Order of two Bloch levels at k = (1, 0, 0) in a base-centred monoclinic lattice with space group C2/c

A particle in the infinite continuum has H = −∇² + V, with

V = 0.3 C₁ + 0.3 C₂
C₁ = cos x cos y
C₂ = sin(x − z) sin y

The coordinates are the phases bᵢ·r of the conventional cell's reciprocal basis, so ∇² = ∂x² + 0.5∂x∂z + 1.25∂y² + 1.5∂z², with energies in units of ħ²b₁²/2m. Reciprocal vectors G = (h, j, l) have integer entries with h + j even, and |G|² = h² + 0.5hl + 1.25j² + 1.5l².

At Bloch vector k = (1, 0, 0), sector A is even under (x, y, z) → (x, −y, z + π) and (−x, −y, −z). Sector B is even under (x, −y, z + π), and odd under (−x, −y, −z). Bound their lowest levels, E_A and E_B, and Δ = E_B − E_A.

Bounds are rounded outwards (lower ones down, upper ones up). Percentages, and bounds on Δ for this V, come from the printed numbers.

Term by term V ≥ −(0.3×1 + 0.3×1) = −0.6, and subdividing the cell proves V ≥ v = −0.425.

Sector A has symmetrized waves of kinetic energy 1, 1.25, 2.75, …, of which seven are needed.

function | kinetic energy t | mean square
f₁ = cos x | 1 | 1/2
f₂ = cos y | 1.25 | 1/2
f₃ = sin y sin z | 2.75 | 1/4
f₄ = cos 2x cos y | 5.25 | 1/4
f₅ = sin(2x − z) sin y | 5.75 | 1/4
f₆ = cos x cos 2y | 6 | 1/4
f₇ = sin(x − z) sin 2y | 7 | 1/4

C₁f₁ = (1/2) f₂ + (1/2) f₄
C₂f₁ = −(1/2) f₃ + (1/2) f₅
Vf₁ = 0.15 f₂ − 0.15 f₃ + 0.15 f₄ + 0.15 f₅
C₁f₂ = (1/2) f₁ + (1/2) f₆
C₂f₂ = (1/2) f₇
Vf₂ = 0.15 f₁ + 0.15 f₆ + 0.15 f₇

So f₁ has energy θ = 1, and squared couplings (after normalization) w₂ = 0.15² = 0.0225, w₃ = 0.15²/2 = 0.01125, w₄ = 0.15²/2 = 0.01125 and w₅ = 0.15²/2 = 0.01125. Orthogonal to f₁ and f₂, H ≥ t + v ≥ 2.75 − 0.425 = 2.325. So E = 0.917 is a lower bound if the Schur complement of H − E on f₁ and f₂ is nonnegative. Each other function lowers that by at most the product of its couplings over t + v − E, which leaves 1/2 × [[a, b], [b, c]], with
a = 0.083 − 0.01125/1.408 − 0.01125/3.908 − 0.01125/4.408 ≥ 0.0695
c = 0.333 − 0.01125/4.658 − 0.01125/5.658 ≥ 0.3285
b = 0.15
As a > 0 and ac ≥ b², E_A ≥ 0.917. From above, f₁ + u f₂ has energy (1 + 0.3 u + 1.25 u²)/(1 + u²), and u = −0.47 gives E_A ≤ 0.930.

Sector B starts at t = 1, 2.75, 5.25, …, of which nine are needed.

function | t | mean square
g₁ = sin x | 1 | 1/2
g₂ = sin y cos z | 2.75 | 1/4
g₃ = sin 2x cos y | 5.25 | 1/4
g₄ = cos(2x − z) sin y | 5.75 | 1/4
g₅ = sin x cos 2y | 6 | 1/4
g₆ = sin(x − 2z) | 6 | 1/2
g₇ = cos(x − z) sin 2y | 7 | 1/4
g₈ = cos(x + z) sin 2y | 8 | 1/4
g₉ = sin(x − 2z) cos 2y | 11 | 1/4

C₁g₁ = (1/2) g₃
C₂g₁ = (1/2) g₂ − (1/2) g₄
Vg₁ = 0.15 g₂ + 0.15 g₃ − 0.15 g₄
C₁g₂ = (1/4) g₇ + (1/4) g₈
C₂g₂ = (1/4) g₁ − (1/4) g₅ + (1/4) g₆ − (1/4) g₉
Vg₂ = 0.075 g₁ − 0.075 g₅ + 0.075 g₆ + 0.075 g₇ + 0.075 g₈ − 0.075 g₉

Here θ = 1, and w₂ = 0.15²/2 = 0.01125, w₃ = 0.15²/2 = 0.01125 and w₄ = 0.15²/2 = 0.01125. Keeping g₁ and g₂, with E = 0.988 below 5.25 − 0.425:
a = 0.012 − 0.01125/3.837 − 0.01125/4.337 ≥ 0.00647
c = 0.881 − 0.0084375/4.587 − 0.0028125/5.587 − 0.0028125/6.587 − 0.0028125/9.587 ≥ 0.87793
b = 0.075
As a > 0 and ac ≥ b², E_B ≥ 0.988. From above, g₁ + u g₂ has energy (1 + 0.15 u + 1.375 u²)/(1 + 0.5 u²), and u = −0.085 gives E_B ≤ 0.9936.

So far 0.058 ≤ Δ ≤ 0.0766, which already puts A lower. Now let P project on a sector's n functions of least kinetic energy, listed above or not. Ritz's upper bound ignores the rest. Schur's lower bound keeps the couplings to them, but lowers V to −0.425 among them. Aronszajn's lowers W = V + 0.425 ≥ 0 to WP(PWP)⁻¹PW, and also bounds the second level, which Temple's inequality needs.

sector | n | Ritz (upper) | Schur | Aronszajn | Temple | (upper − best lower)/splitting | time
A | 1 | 1.00 | 0.73 | 0.77 | 0.34 | 335% | 4 ms
A | 3 | 0.9247 | 0.9194 | 0.9195 | 0.8667 | 7.6% | 4 ms
A | 7 | 0.92029 | 0.91984 | 0.91985 | 0.91388 | 0.64% | 4 ms
A | 16 | 0.9198780 | 0.9198760 | 0.9198760 | 0.9198187 | 0.0029% | 5 ms
A | 36 | 0.91987612 | 0.91987611 | 0.91987611 | 0.91987610 | 1.5×10⁻⁵% | 6 ms
B | 1 | 1.000 | 0.986 | 0.986 | 0.975 | 20% | 3 ms
B | 3 | 0.9910 | 0.9883 | 0.9883 | 0.9845 | 3.9% | 3 ms
B | 7 | 0.988598 | 0.988585 | 0.988585 | 0.988544 | 0.019% | 2 ms
B | 16 | 0.9885879 | 0.9885864 | 0.9885864 | 0.9885771 | 0.0022% | 3 ms
B | 37 | 0.98858646 | 0.98858645 | 0.98858645 | 0.98858644 | 1.5×10⁻⁵% | 5 ms

Hence 0.06871033 ≤ Δ ≤ 0.06871035, and A is lower. Among all the levels at this k (uncertified), E_A is band 1 and E_B is band 2.

First-order perturbation theory gives Δ = 0, missing the splitting. Second order gives 1 − 0.0225/0.25 − 0.01125/1.75 − 0.01125/4.25 − 0.01125/4.75 ≈ 0.898556 for A, which is provably too low, by about 31% of |Δ|. For B it gives 1 − 0.01125/1.75 − 0.01125/4.25 − 0.01125/4.75 ≈ 0.988556, which is provably too low, by about 0.044% of |Δ|.

By Hellmann–Feynman, ⟨C⟩ is a level's slope in that term's amplitude. Every term has mean 0 in f₁ and g₁. The means in the converged states are uncertified, and the last column is proved.

term | mean in state A | in state B | Δ without the term
C₁ | −0.40 | −0.02 | [−0.000001, 0.000001]
C₂ | −0.05 | −0.06 | [0.0701, 0.0702]